Bounds on the charge gap of p-divinylbenzene in the Pariser–Parr–Pople model

The molecule is C₁₀H₁₀, with the SMILES C=Cc1ccc(C=C)cc1. Its 10 carbons, numbered in that order, have one π orbital each, and the 10 bonds are 1–2–…–8, 9–10, 3–10 and 6–9. The Hamiltonian is H = −t Σ hᵢⱼ + U Σ nᵢ↑nᵢ↓ + Σ Vᵢⱼ(nᵢ − 1)(nⱼ − 1), where hᵢⱼ = Σσ (c†ᵢσ cⱼσ + h.c.) hops along a bond. Here t = 2.4 eV and U = 11.13 eV. The geometry is idealized as flat, with bonds of 1.4 Å, regular rings, radial bonds from the rings and 120° angles in the chains; 1–2–3–4 and 9–6–7–8 are trans. The last sum has each pair of atoms once. At r Å apart, Vᵢⱼ is the Mataga–Nishimoto form U/(1 + Ur/14.4) rounded to 0.01 eV, which at the shortest distances gives 5.35 eV at 1.40 Å, 3.87 eV at 2.425 Å and 3.52 eV at 2.80 Å.

E(N) is the lowest energy of this finite lattice model with N π electrons and any spin. We bound Δ = E(11) + E(9) − 2E(10), the model's ionization energy less its electron affinity.

Bounds are rounded outwards (lower ones down, upper ones up). Differences and percentages come from the printed numbers.

The Hückel levels are ±5.3144, ±4.0203, ±2.4000 (twice) and ±1.2941 eV, so 10 free electrons close a shell below a gap of 2.5882 eV. Atom by atom, the frontier orbitals are (0.47, 0.26, −0.34, −0.22, 0.22, 0.34, −0.26, −0.47, 0.22, −0.22) at −1.2941 eV and (0.47, −0.26, −0.34, 0.22, 0.22, −0.34, −0.26, 0.47, 0.22, 0.22) at 1.2941 eV. The interaction alone is least for occupations such as 1111111110, 1111111111 and 2111111111, with 9, 10 and 11 electrons. The graph is bipartite, so particle–hole symmetry gives E(11) = E(9) + 11.13 eV.

energy | N = 9 | N = 10 | N = 11 | second difference
free electrons | −29.5635 | −30.8576 | −29.5635 | 2.5882
least interaction energy | 0 | 0 | 11.13 | 11.13
best determinant found (upper bounds) | −18.398 | −16.294 | −7.268 | 6.922
Lanczos vector (upper bounds) | −20.516 | −18.756 | −9.386 | 7.610

The Lanczos vectors have spins 1/2, 0 and 1/2. To prove Δ > 0, lower bounds on E(9) and E(11) must add up to more than 2×(−18.756) = −37.512 eV. For each N we minimize ⟨H⟩ over moments for which ⟨A†B⟩ is a positive semidefinite matrix and ⟨A†(Σnᵢ − N)⟩ = 0, averaging over the symmetry (1↔8, 2↔7, 3↔6, 4↔9, 5↔10), and verify the dual solution in interval arithmetic. For N = 9 and 11 every multiplet has a member with total Sᶻ = ½, so that is fixed too. Rung 0 draws A and B from 1, cᵢσ, nᵢ, nᵢ↑nᵢ↓, cᵢ↑cᵢ↓ and the spins Sᵢ, and each later rung adds a family, all together with adjoints, spin-rotated images and i ↔ j.

rung | added | most moments | seconds | E(9) ≥ | E(10) ≥ | E(11) ≥ | Δ ≥ | Δ ≤
0 | – | 325 | 0.6 | −30.751 | −30.858 | −19.621 | −12.860 | 31.814
1 | nᵢ↓cᵢ↑ on the 10 atoms | 465 | 0.8 | −24.120 | −21.590 | −12.990 | 0.402 | 13.278
2 | c†ᵢσ cⱼσ′ and cᵢσ cⱼσ′ on the 10 bonds | 1235 | 8.6 | −22.207 | −20.073 | −11.077 | 4.228 | 10.244
3 | Sᶻᵢcⱼ↑ + S⁻ᵢcⱼ↓ on the 10 bonds | 1697 | 15 | −21.669 | −19.454 | −10.539 | 5.304 | 9.006
4 | nᵢcⱼ↑ on the 10 bonds | 2447 | 47 | −21.399 | −19.310 | −10.269 | 5.844 | 8.718
5 | c†ⱼ↓cᵢ↑cᵢ↓ on the 10 bonds | 3449 | 83 | −21.216 | −19.188 | −10.086 | 6.210 | 8.474

Rung 1 is the first to prove Δ > 0. By the last, 10 electrons are favoured over both 9 and 11 for every chemical potential between −18.756 + 21.216 = 2.460 and −10.086 + 18.756 = 8.670 eV. From rung 2 on, the interaction provably widens the free gap of 2.5882 eV. The last brackets on the three energies are 0.700, 0.432 and 0.700 eV wide, which makes that on Δ 2.264 eV wide, or 30% of the trial states' |Δ|.

Rung 4 gives these bounds when it is told less about the sector.

rung 4 with | E(9) ≥ | E(10) ≥ | E(11) ≥ | Δ ≥ | Δ ≤
no condition on Sᶻ | −21.653 | −19.310 | −10.523 | 5.336 | 8.718
only ⟨Σnᵢ⟩ = N | −21.653 | −19.310 | −10.523 | 5.336 | 8.718

These are some of the last rung's uncertified moments, with the symmetry-averaged trial states' in brackets.

moment | N = 9 | N = 10 | N = 11
⟨n₁⟩ | 0.862 (0.853) | 1.000 (1.000) | 1.137 (1.147)
⟨n₂⟩ | 0.925 (0.921) | 1.000 (1.000) | 1.075 (1.079)
⟨n₃⟩ | 0.881 (0.874) | 1.000 (1.000) | 1.119 (1.127)
⟨n₄⟩ | 0.913 (0.922) | 1.000 (1.000) | 1.087 (1.078)
⟨n₅⟩ | 0.919 (0.931) | 1.000 (1.000) | 1.081 (1.069)
Σ⟨nᵢ↑nᵢ↓⟩ | 1.097 (1.212) | 1.475 (1.535) | 2.097 (2.212)

For the plain Hubbard model on the same graph, in units of t, rung 4 gives:

model | E(9) | E(10) | E(11) | Δ ≥ | trial Δ | Δ ≤
Hubbard, U = 1t | [−10.537, −10.491] | [−10.589, −10.554] | [−9.537, −9.491] | 1.034 | 1.126 | 1.196
Hubbard, U = 2t | [−9.159, −9.004] | [−8.756, −8.639] | [−7.159, −7.004] | 0.960 | 1.270 | 1.504
Hubbard, U = 4t | [−7.328, −6.924] | [−6.174, −5.900] | [−3.328, −2.924] | 1.144 | 1.952 | 2.500